The magnetization curve of a spin-(½, 1, 1) Heisenberg strip with three sites and one pentagon per cell

Each cell n ∈ ℤ has spins aₙ, bₙ and cₙ of lengths ½, 1 and 1 (ħ = 1), and

H = H₀ − h Sᶻ_total, with H₀ = Σₙ [aₙ·cₙ + bₙ·aₙ₊₁ + aₙ·aₙ₊₁ + cₙ·bₙ₊₁].

Bound M, the ground state's Sᶻ per cell, for h ≥ 0.

Bounds on energies, M and h are rounded outwards (lower ones down, upper ones up). Widths come from the printed bounds.

Let e(h) be the ground-state energy per cell. At h = 2.8, the translates of

K = a₁·c₁ + b₁·a₂ + a₁·a₂ + c₁·b₂ − 1.25 aᶻ₁ − 1.55 aᶻ₂ − bᶻ₁ − 1.8 bᶻ₂ − 2.8 cᶻ₁

add up to H. The lowest sectors of K begin at −5.140 for total Sᶻ = 1 (22 states), −5.708 for 2 (13), −5.690 for 3 (5) and −4.75 for 4 (1). So e(2.8) ≥ −5.708.

Below, L ≤ e comes in the same way from clusters of up to seven spins, with the best added operator that cancels between translates. These are separate certificates, which are not printed, and L(2.8) = −5.381 improves on the bound from K. A matrix-product state with ⟨H₀⟩ ≤ ε and magnetization m (both rounded safely) gives e ≤ U = ε − hm, rounded up. Reversing all spins shows that M ≥ 0 for h > 0. A ground state at h is a trial state at h′, so (h′ − h)M ≤ U(h) − L(h′), and the best h′ on each side gives the last column. A cluster certificate proves M = 2.5 for h > 4.266.

h | ε | m | U | L | proved M
0 | −3.0196 | 0 | −3.0196 | −3.245 | within ±0.37
0.4 | −2.9917 | 0.1361 | −3.0461 | −3.257 | 0 to 0.53
0.8 | −2.8805 | 0.3172 | −3.1342 | −3.312 | 0 to 0.81
1.2 | −2.6196 | 0.5768 | −3.3117 | −3.463 | 0.06 to 1.14
1.6 | −2.121 | 0.9316 | −3.6115 | −3.776 | 0.37 to 1.46
2 | −1.4915 | 1.2821 | −4.0557 | −4.217 | 0.74 to 1.66
2.4 | −1.029 | 1.5 | −4.629 | −4.774 | 1.06 to 1.88
2.8 | −0.2476 | 1.799 | −5.2848 | −5.381 | 1.33 to 2.12
3.2 | 0.5034 | 2.0593 | −6.0863 | −6.14 | 1.76 to 2.20
3.6 | 0.7656 | 2.1363 | −6.925 | −6.978 | 1.96 to 2.29
4 | 1.1718 | 2.2427 | −7.799 | −7.841 | 2.07 to 2.38
4.4 | 2.25 | 2.5 | −8.75 | −8.75 | 2.5

The trial magnetization rises at every step of this grid until it saturates.

At h = 2, the rows 1.2 and 2.8 give (−3.463 + 4.0557)/0.8 ≤ M ≤ (−4.0557 + 5.381)/0.8. That interval depends on the cluster (a run of sites in the order a₁, b₁, c₁, a₂, …) as follows. The row a₁…b₂ beats the −5.708 of K on the same cluster, because K has only simple weights and no other added operator.

best of up to three clusters of each length, by the sum of both L | L(1.2) | L(2.8) | M(2) | width, as a part of saturation | time
a₁…b₂ | −3.952 | −5.537 | 0.12 to 1.86 | 70% | 0.3 s
a₁…c₂ | −3.623 | −5.5 | 0.54 to 1.81 | 51% | 0.7 s
first table (up to 7 spins) | −3.463 | −5.381 | 0.74 to 1.66 | 37% | 3 s

The rounded table can't prove an exactly flat plateau, but it limits how wide one can be. A state of magnetization M has ⟨H₀⟩ ≥ L + hM for every row of the first table. To be a ground state it must lie at or below every trial energy, which is possible only between the fields listed here for chosen values of M.

M | ⟨H₀⟩ ≥ | lowest h | highest h
1/2 | −2.863 | (−2.863 + 2.9917)/(0.5 − 0.1361) ≥ 0.35 | (−2.121 + 2.863)/(0.9316 − 0.5) ≤ 1.72
3/2 | −1.174 | (−1.174 + 2.121)/(1.5 − 0.9316) ≥ 1.66 | (0.5034 + 1.174)/(2.0593 − 1.5) ≤ 3.00